Free energy of the Blume–Emery–Griffiths model on the honeycomb lattice

The infinite honeycomb lattice has sites A and B in each cell (x,y). The bonds are A–B, A–B(−1,0), A–B(0,−1) and their translates, where a bare letter means cell 0. Each site has a spin σ = +1, 0 or −1. The Boltzmann weight has a factor (3/2)^(σᵢσⱼ) · (4/3)^(σᵢ²σⱼ²) for each bond and 5^(σᵢ²) for each site. Z sums these weights on a box of N sites with free boundaries. Bound p = lim (ln Z)/N, which is −βf per site.

Bounds are rounded outwards (lower ones down, upper ones up). Gaps and percentages come from the printed numbers.

Give the states +, 0, − independent probabilities (7/9, 1/27, 5/27) on every site. By Gibbs–Bogoliubov, p is at least any state's entropy plus its mean log weight, here 0.6298 + 0.5267 ln(3/2) + 1.3909 ln(4/3) + (26/27) ln 5, so p ≥ 2.7933.

Order the sites by y, then x, then letter, and write the weight as a product of one factor W per site, which depends on that site and on a few earlier ones, its shield. Summing over the last site turns its W into a number R(shield), and so on backwards, so each site multiplies Z by between min R and max R. Moving a positive factor from some sites in one W to their translates in another leaves p unchanged, and can make R more even. Each site is numbered 0, and its shield 1, 2, … is the first k of its list, but always includes those before the semicolon, with which it interacts.
A: B(−1,0), B(0,−1); B(1,−1), B(2,−1), B(3,−1), B(−2,0), B(4,−1)
B: A; B(1,−1), B(−1,0), B(2,−1), B(3,−1), B(−2,0), B(4,−1)
Shield states are listed up to reversing all spins.

With nothing moved, only the sites that interact with site 0 matter.
A: W = (3/2)^(σ₀σ₁ + σ₀σ₂) · (4/3)^(σ₀²σ₁² + σ₀²σ₂²) · 5^(σ₀²), so R(++) = 20 + 1 + 320/81 = 2021/81, R(+0) = R(0+) = 10 + 1 + 40/9 = 139/9, R(+−) = 2×80/9 + 1 = 169/9, R(00) = 2×5 + 1 = 11.
B: W = (3/2)^(σ₀σ₁) · (4/3)^(σ₀²σ₁²) · 5^(σ₀²), so R(+) = 10 + 1 + 40/9 = 139/9, R(0) = 2×5 + 1 = 11.
Hence 11 × 11 ≤ e^(2p) ≤ 2021/81 × 139/9, and 2.397 ≤ p ≤ 2.978.

At k = 1, move factors from 1 of A to 0 of B; 2 of A to 0 of B and 1 of B to 0 of A.
A: W = (3/2)^(σ₀σ₁ + σ₀σ₂) · (4/3)^(σ₀²σ₁² + σ₀²σ₂²) · 5^(σ₀²) · (5/7)^(−σ₀² + σ₁² + σ₂²), so R(++) = 14.29 + 0.51 + 2.82 = 17.62, R(+0) = R(0+) = 10.000 + 0.714 + 4.444 ≈ 15.16, R(+−) = 2×6.35 + 0.51 = 13.21, R(00) = 2×7.00 + 1 = 15.00.
B: W = (3/2)^(σ₀σ₁) · (4/3)^(σ₀²σ₁²) · 5^(σ₀²) · (7/5)^(2σ₀² − σ₁²), so R(+) = 14 + 5/7 + 56/9 = 1319/63, R(0) = 2×49/5 + 1 = 103/5.
Hence, rounding outwards, 13.20 × 103/5 ≤ e^(2p) ≤ 17.62 × 1319/63, and 2.802 ≤ p ≤ 2.956.

At k = 2, move factors from 1 of A to 0 of B; 2 of A to 0 of B; 1 of B to 0 of A and 1,2 of A to 0,2 of B.
A: W = (3/2)^(σ₀σ₁ + σ₀σ₂) · (4/3)^(σ₀²σ₁² + σ₀²σ₂²) · 5^(σ₀²) · (12/17)^(σ₁² + σ₂²) · (15/11)^(σ₀²) · (13/15)^(σ₁σ₂), so R(++) = 11.78 + 0.43 + 2.33 = 14.54, R(+0) = R(0+) = 9.626 + 0.706 + 4.278 = 14.61, R(+−) = 2×6.97 + 0.57 = 14.51, R(00) = 2×6.82 + 1 = 14.64.
B: W = (3/2)^(σ₀σ₁) · (4/3)^(σ₀²σ₁²) · 5^(σ₀²) · (17/12)^(2σ₀²) · (11/15)^(σ₁²) · (15/13)^(σ₀σ₂), so R(++) = 16.98 + 0.73 + 5.67 = 23.38, R(+0) = 14.72 + 0.73 + 6.54 = 21.99, R(+−) = 12.76 + 0.73 + 7.55 = 21.04, R(0+) = 11.58 + 1 + 8.70 = 21.28, R(00) = 2×10.035 + 1 = 21.07.
Hence, rounding outwards, 14.51 × 21.03 ≤ e^(2p) ≤ 14.64 × 23.39, and 2.860 ≤ p ≤ 2.919.

At k = 3, move factors from 1 of A to 0 of B; 2 of A to 0 of B; 1 of B to 0 of A; 1,2 of A to 0,2 of B; 2,3 of A to 3,0 of B and 1,2 of B to 0,3 of A.
A: W = (3/2)^(σ₀σ₁ + σ₀σ₂) · (4/3)^(σ₀²σ₁² + σ₀²σ₂²) · 5^(σ₀²) · (18/25)^(σ₁²) · (17/24)^(σ₂²) · (17/12)^(σ₀²) · (13/15)^(σ₁σ₂) · (62/63)^(σ₂σ₃) · (19/18)^(σ₀σ₃), so R(+++) = 15.75, R(++0) = 15.44, R(++−) = 12.06 + 0.45 + 2.65 = 15.16, R(+0+) = 10.77 + 0.72 + 4.29 = 15.78, R(+00) = 15.45, R(+0−) = 15.17, R(+−+) = 15.68, R(+−0) = 15.41, R(+−−) = 15.19, R(0++) = 15.28, R(0+0) = 15.20, R(0+−) = 15.16, R(00+) = 15.19, R(000) = 15.17.
B: W = (3/2)^(σ₀σ₁) · (4/3)^(σ₀²σ₁²) · 5^(σ₀²) · (25/18)^(σ₀²) · (24/17)^(σ₀²) · (12/17)^(σ₁²) · (15/13)^(σ₀σ₂) · (63/62)^(σ₀σ₃) · (18/19)^(σ₁σ₂), so R(+++) = 15.37 + 0.67 + 4.97 = 21.01, R(++0) = 20.85, R(++−) = 20.69, R(+0+) = 20.82, R(+00) = 20.70, R(+0−) = 13.62 + 0.71 + 6.25 = 20.58, R(+−+) = 20.98, R(+−0) = 20.90, R(+−−) = 20.82, R(0++) = 20.86, R(0+0) = 20.81, R(0+−) = 20.77, R(00+) = 20.61, R(000) = 20.61.
Hence, rounding outwards, 15.15 × 20.57 ≤ e^(2p) ≤ 15.79 × 21.02, and 2.870 ≤ p ≤ 2.903.

Next, arbitrary moved factors are optimized for each side separately, the lower one by a local search. The upper bound is then the Markov entropy decomposition, which replaces the entropy per site by that of a site given its shield. Gaps are relative to Δ = p − 2.3634, the gain over uniformly random states, which is 0.526 at the midpoint of the best bounds.
k | shield states | p ≥ | p ≤ | gap/Δ | time
1 | 7 | 2.843 | 2.953 | 21% | 0.2 s
2 | 10 | 2.866 | 2.913 | 8.9% | 0.2 s
3 | 28 | 2.879 | 2.899 | 3.8% | 0.3 s
4 | 82 | 2.8873 | 2.8905 | 0.61% | 0.4 s
5 | 244 | 2.8877 | 2.8903 | 0.49% | 0.9 s
6 | 730 | 2.88864 | 2.88921 | 0.11% | 5 s
7 | 2,188 | 2.88871 | 2.88914 | 0.082% | 45 s

Adding B(2,−1) for A and B(2,−1) for B at k = 4 divides the gap by 6.3, while adding B(3,−1) for A and B(3,−1) for B at k = 5 removes 19% of it. The Bethe approximation, 2.8875, lies 0.23% of Δ below the best lower bound. At k = 5, the upper bound is 2.978 with nothing moved, 2.9524 with one-site factors, 2.8904 with pairs and 2.8903 with triples, as with all factors.

The local distribution that attains the k = 7 upper bound has, uncertified, ⟨σᵢσⱼ⟩ = 0.375, ⟨σᵢ²σⱼ²⟩ = 0.935 and ⟨σᵢ²⟩ = 0.967, against 0.351, 0.927 and 0.963 in the product state. With the weight 5^(σᵢ²) changed to w^(σᵢ²), the bounds on p are these.
w | product state ≥ | k = 5 ≥ | k = 5 ≤
2 | 1.928 | 2.0218 | 2.0238
3 | 2.304 | 2.3992 | 2.4015
4 | 2.578 | 2.6729 | 2.6754
5 | 2.793 | 2.8877 | 2.8903
6 | 2.970 | 3.0645 | 3.0672
8 | 3.251 | 3.3452 | 3.3480
15 | 3.870 | 3.9641 | 3.9671